Exactly solvable pieces for the SU(3) Heisenberg model on the doubled hexagonal close-packed lattice, J = (3/4, 1, 1)

SU(3) spins, each with three colours, sit on the infinite doubled hexagonal close-packed lattice (two copies, or layers, joined site by site). Its 3D cell has four sites (A1 to A4), and A1(1,0,0) is A1 shifted by (1,0,0) cells. Each cell's 26 bonds form three symmetry classes:
class 1, J₁ = 3/4: A1–A1(1,0,0), A1–A1(0,1,0), A1–A1(1,1,0), A2–A2(1,0,0), A2–A2(0,1,0), A2–A2(1,1,0), A3–A3(1,0,0), A3–A3(0,1,0), A3–A3(1,1,0), A4–A4(1,0,0), A4–A4(0,1,0), A4–A4(1,1,0) (in a layer, making sheets)
class 2, J₂ = 1: A1–A3, A1–A3(−1,0,0), A1–A3(0,1,0), A1–A3(0,0,−1), A1–A3(−1,0,−1), A1–A3(0,1,−1), A2–A4, A2–A4(−1,0,0), A2–A4(0,1,0), A2–A4(0,0,−1), A2–A4(−1,0,−1), A2–A4(0,1,−1) (in a layer, making separate nets)
class 3, J₃ = 1: A1–A2, A3–A4 (rungs, making dimers)
H = Σ J Pᵢⱼ counts each bond once, and Pᵢⱼ swaps two sites' colours. Bound the ground-state energy per site, e.

Decimal bounds are rounded outwards (lower ones down, upper ones up). Gaps and percentages come from the printed numbers.

Let pₖ be the mean of ⟨P⟩ over class k. The classes have 3, 3 and 1/2 bonds per site, so e = (9/4)p₁ + 3p₂ + (1/2)p₃. An operator inequality on a small piece, averaged over its symmetry copies, constrains p₁, p₂ and p₃ in any state. Minimizing e under such constraints gives a lower bound. A piece's sites are numbered as listed. The sum C of all swaps within a set equals Σ (column − row) over the boxes of its Young diagram, which has at most three rows, and subsets' diagrams combine by the Littlewood–Richardson rule. Diagrams are given by row lengths, in the order of the C terms.

Single bonds allow −1 ≤ p₁, p₂, p₃ ≤ 1, so e ≥ −23/4, with the optimum p = (−1, −1, −1).

Stars.
(a) On the seven-arm star {A1, A2, A3, A3(−1,0,0), A3(0,1,0), A3(0,0,−1), A3(−1,0,−1), A3(0,1,−1)}, P₁₂+P₁₃+P₁₄+P₁₅+P₁₆+P₁₇+P₁₈ = C(1…8) − C(2…8) has minimum −2, at [4,3,1] [4,3] (C = 4, 6), [5,2,1] [5,2] (C = 7, 9) and [6,1,1] [6,1] (C = 12, 14), and next −1. Its bonds 1–3, 1–4, 1–5, 1–6, 1–7, 1–8 (class 2) and 1–2 (class 3) give 6p₂ + p₃ ≥ −2, which the last optimum's −7 violates.
(b) On the 13-arm star {A1, A2, A3, A1(1,0,0), A1(−1,0,0), A1(0,1,0), A1(0,−1,0), A3(−1,0,0), A3(0,1,0), A3(0,0,−1), A1(1,1,0), A1(−1,−1,0), A3(−1,0,−1), A3(0,1,−1)}, the sum of the 13 swaps = C(1…14) − C(2…14) has minimum −2, at [7,6,1] [7,6] (C = 28, 30), [8,5,1] [8,5] (C = 31, 33), [9,4,1] [9,4] (C = 36, 38) and others, and next −1. Its six class-1, six class-2 and one class-3 bonds give 6p₁ + 6p₂ + p₃ ≥ −2, which the last optimum's −13 violates.
By (a) and (b), e = (1/8)(6p₂ + p₃) + (3/8)(6p₁ + 6p₂ + p₃) ≥ −1/4 − 3/4 = −1, now at p = (0, −1/3, 0).

Simplices.
(c) On the tetrahedron {A1, A3, A3(−1,0,0), A3(0,1,0)}, P₁₂+P₁₃+P₁₄+P₂₃+P₂₄+P₃₄ = C(1…4) has minimum −2, at [2,1,1], and next 0, at [2,2]. Its bonds 2–3, 2–4, 3–4 (class 1) and 1–2, 1–3, 1–4 (class 2) give 3p₁ + 3p₂ ≥ −2, which the last optimum's −1 satisfies.
They gain nothing, as p = (0, −1/3, 0) still satisfies all 3 inequalities kept for these pieces. The others are 3p₁ ≥ −3, from equal weights on the triangle {A1, A1(1,0,0), A1(1,1,0)}; and p₁ + 2p₂ ≥ −3, from equal weights on the triangle {A1, A3, A3(0,1,0)}.

Complete multipartite pieces.
(d) On the square {A1, A4, A2, A3} (opposite corners first), P₁₃+P₁₄+P₂₃+P₂₄ = C(1…4) − C(3,4) − C(1,2) has minimum −2, at [2,1,1] [2] [1,1] (C = −2, 1, −1) and [2,2] [2] [2] (C = 0, 1, 1), up to swapping like groups of sites, and next 0, for example at [2,1,1] [1,1] [1,1] (C = −2, −1, −1). Its bonds 1–4, 2–3 (class 2) and 1–3, 2–4 (class 3) give 2p₂ + 2p₃ ≥ −2, which the last optimum's −2/3 satisfies.
They gain nothing, as p = (0, −1/3, 0) still satisfies all 9 inequalities kept for these pieces. The others aren't listed here.

Pieces with weighted inner bonds gain nothing, as p = (0, −1/3, 0) still satisfies all 60 inequalities kept for these pieces, which aren't listed here.

Trial states give upper bounds.
A group of n sites, antisymmetrized in n colours, has P = −1 inside. Between groups of n and m sites with s colours in common, ⟨P⟩ = s/(nm).
Colour {A1, A3, A1(1,0,0)} with 1,2,3, {A2, A2(0,1,0), A4(0,1,0)} with 1,2,3, {A4, A2(0,0,1), A4(−1,0,0)} with 1,2,3 and {A1(0,0,1), A3(−1,0,0), A3(0,1,0)} with 1,2,3, and repeat by (1,2,0), (1,1,−1) and (1,−1,0). Then p₁ = (4 × (−1) + 32 × 1/3)/36 = 5/27, p₂ = (8 × (−1) + 28 × 1/3)/36 = 1/27 and p₃ = 1/3, so e ≤ 25/36 < 0.6945.
Random colours have e = 23/12, and the trial state gains 11/9 on that.

Each row keeps the pieces above it, except in the last column. Gaps run from the exact fractions above to the 25/36 of the trial state, relative to that gain.
pieces added | inequalities kept for these pieces (the strongest for each left side) | e ≥ | gap | e ≥ from these and single bonds
single bonds | 6 | −5.7500 | 527% | −5.7500
stars | 13 | −1.0000 | 139% | −1.0000
simplices | 3 | −1.0000 | 139% | −2.7500
complete multipartite pieces | 9 | −1.0000 | 139% | −2.0834
pieces with weighted inner bonds | 60 | −1.0000 | 139% | −1.6250
The last column also rests on:
  2p₁ + 2p₃ ≥ −2, from equal weights on the square {A1, A2(1,0,0), A2, A1(1,0,0)} (opposite corners first)
  4p₁ + 5p₂ ≥ −3, from equal weights on the complete multipartite graph of 1 + 1 + 4 sites {A1, A3, A1(1,0,0), A1(0,−1,0), A3(−1,0,0), A3(0,1,0)}
  10p₁ + 5p₂ ≥ −5, from weights 2 (1–2, 1–3, 1–4, 1–5, 2–3, 2–4, 2–5) and 1 (4–5) on the 5-site piece {A1, A1(1,0,0), A1(1,1,0), A3, A1(0,−1,0)}
  6p₁ + 18p₂ + 3p₃ ≥ −6, from weights 3 (1–2, 1–3, 1–4, 1–5, 1–6, 1–7, 1–8) and 1 (3–4, 3–5, 4–5, 6–7, 6–8, 7–8) on the 8-site piece {A1, A2, A3, A3(−1,0,0), A3(0,1,0), A3(0,0,−1), A3(−1,0,−1), A3(0,1,−1)}
  for simplices, e = (3/4)p₂ + (1/2)p₃ + (3/4)(3p₁ + 3p₂) ≥ −3/4 − 1/2 − 3/2 = −11/4
  for complete multipartite pieces, e = (13/72)(2p₂ + 2p₃) + (5/72)(2p₁ + 2p₃) + (19/36)(4p₁ + 5p₂) ≥ −13/36 − 5/36 − 19/12 = −25/12
  for pieces with weighted inner bonds, e = (1/8)p₃ + (3/20)(10p₁ + 5p₂) + (1/8)(6p₁ + 18p₂ + 3p₃) ≥ −1/8 − 3/4 − 3/4 = −13/8
Of the inequalities kept in all rows together, 75 aren't printed above, as no bound in the table needs them.

So −1.0000 ≤ e ≤ 0.6945. The trial state leaves slack 23/9 in (a) and 11/3 in (b). Multiplied by 1/8 and 3/8, that is 19% and 81% of the gap of 61/36. With e ≤ 25/36, single bonds and the lettered inequalities force p₁ ≤ 0.754; p₂ ≥ −0.500.

Varying J₃ alone also uses:
  6p₂ ≥ −2, from equal weights on the six-arm star {A1, A3, A3(−1,0,0), A3(0,1,0), A3(0,0,−1), A3(−1,0,−1), A3(0,1,−1)}
  6p₁ + 6p₂ ≥ −2, from equal weights on the twelve-arm star {A1, A3, A1(1,0,0), A1(−1,0,0), A1(0,1,0), A1(0,−1,0), A3(−1,0,0), A3(0,1,0), A3(0,0,−1), A1(1,1,0), A1(−1,−1,0), A3(−1,0,−1), A3(0,1,−1)}
The bound is then a broken line:
J₃ | optimal p | e ≥
0 to 1 | (0, −1/3, 0) | −1
1 to 2 | (0, −1/5, −4/5) | −3/5 − (2/5)J₃